Two bosons and an impurity in a one-dimensional trap

Two identical bosons A of mass 1 and an atom B of mass 2 move on a continuous line, each in a harmonic trap with ħ = ω = 1. Pairs repel by gδ(x − x′), with g(AA) = 3 and g(AB) = 5. E is the lowest level of odd parity of the internal motion, without the centre of mass's ½.

Bounds are rounded outwards (lower ones down, upper ones up). Gaps come from the printed numbers.

In mass-scaled coordinates this is a plane oscillator, where a pair of reduced mass μ makes a δ line of strength γ = g√μ: 3√(1/2) = 2.1213 for AA and 5√(2/3) = 4.0825 for AB. Each ordering fills a wedge of angle φ, with cos²φ = (1/2) × (2/3)/1² = 1/3 (54.736°) for AAB and cos²φ = (2/3) × (2/3)/2² = 1/9 (70.529°) for ABA. Free levels are 2, 4, 4, 6, 6, 6, 8, 8, …, and hard cores on all three pairs give 1 + 180°/54.736° in AAB, so 2 ≤ E ≤ 4.289.

In the free state with (1, 0) quanta along and across AA, √π V = 2.1213 + 2 × 4.0825 × 1/3 ≈ 4.843, so first order estimates 2 + 4.843/√π = 4.732, beyond even the hard-core value.

Weinstein weakens each line by letting it act on only n Hermite modes. With G their free resolvent, each negative eigenvalue of 1/γ + G(ε) is a level lifted above ε. Take ε = 3.23 and the mode x exp(−x²/2), which leaves 1.73 for the motion across. On one line G = Γ(−0.615)/2Γ(−0.115) = 0.19952. Between lines whose directions differ by θ, √π G = Σⱼ C(2j, j) 4⁻ʲ cos²ʲ⁻¹θ (cos²θ − 2j sin²θ)/(2j + 2 − ε):
AA and AB, θ = 54.736°: √(1/3) × [−1/1.23 − (1/2)/0.77 − (7/24)/2.77 − (55/432)/4.77 − (175/3456)/6.77 + …], so the whole series gives G = −0.52280
AB and the other AB, θ = 180° − 70.529°: −√(1/9) × [−1/1.23 − (5/6)/0.77 − (31/216)/2.77 − (235/11664)/4.77 − 0.00263/6.77 + …], so G = 0.36705.
On AA and the normalized sum of the AB modes (whose coupling to AA gains √2), 1/γ + G = [[0.47140 + 0.19952, −0.73935], [−0.73935, 0.24495 + 0.19952 + 0.36705]], with eigenvalues −0.0015 and 1.48. Of one free level under 3.23, none can stay, so E ≥ 3.23. At 3.28, [[0.717, −0.747], [−0.747, 0.866]] lifts zero of one, too few.

Rayleigh–Ritz with polynomials in each wedge's polar coordinates gives upper bounds. Gaps are relative to the shift from 2, about 1.34.
n | trial functions | lower | upper | gap | time
1 | 4 | 3.23 | 3.77 | 40% | 70 ms
2 | 12 | 3.329 | 3.346 | 1.3% | 80 ms
4 | 40 | 3.33557 | 3.33617 | 0.045% | 90 ms
8 | 84 | 3.336089 | 3.336164 | 0.0056% | 0.13 s
16 | 180 | 3.336152 | 3.336164 | 0.00090% | 0.23 s
32 | 288 | 3.3361613 | 3.3361631 | 0.00013% | 0.53 s
So 3.3361613 ≤ E ≤ 3.3361631. Eight modes give 2.473 without AA (whose trial ⟨V⟩ is 0.437) and 2.599 without AB (whose trial ⟨V⟩ is 0.182).

The same methods enclose the other low levels of this symmetry.
level | free | bounds (lower at n = 8) | all cores hard
second | 4 | [5.22968, 5.22999] | 1 + 360°/70.529° ≈ 6.104 in ABA
third | 4 | [5.579036, 5.579039] | 3 + 180°/54.736° ≈ 6.289 in AAB
fourth | 6 | [6.521661, 6.521665] | 1 + 360°/54.736° ≈ 7.577 in AAB
fifth | 6 | [7.15013, 7.15091] | 3 + 360°/70.529° ≈ 8.104 in ABA
sixth | 6 | [7.524140, 7.524153] | 5 + 180°/54.736° ≈ 8.289 in AAB

Scaling all couplings:
g(AA), g(AB) | lower at n = 16 | upper
0.3, 0.5 | 2.2486305 | 2.2486308
1.5, 2.5 | 2.9060546 | 2.9060600
6, 10 | 3.722031 | 3.722044
30, 50 | 4.1624181 | 4.1624240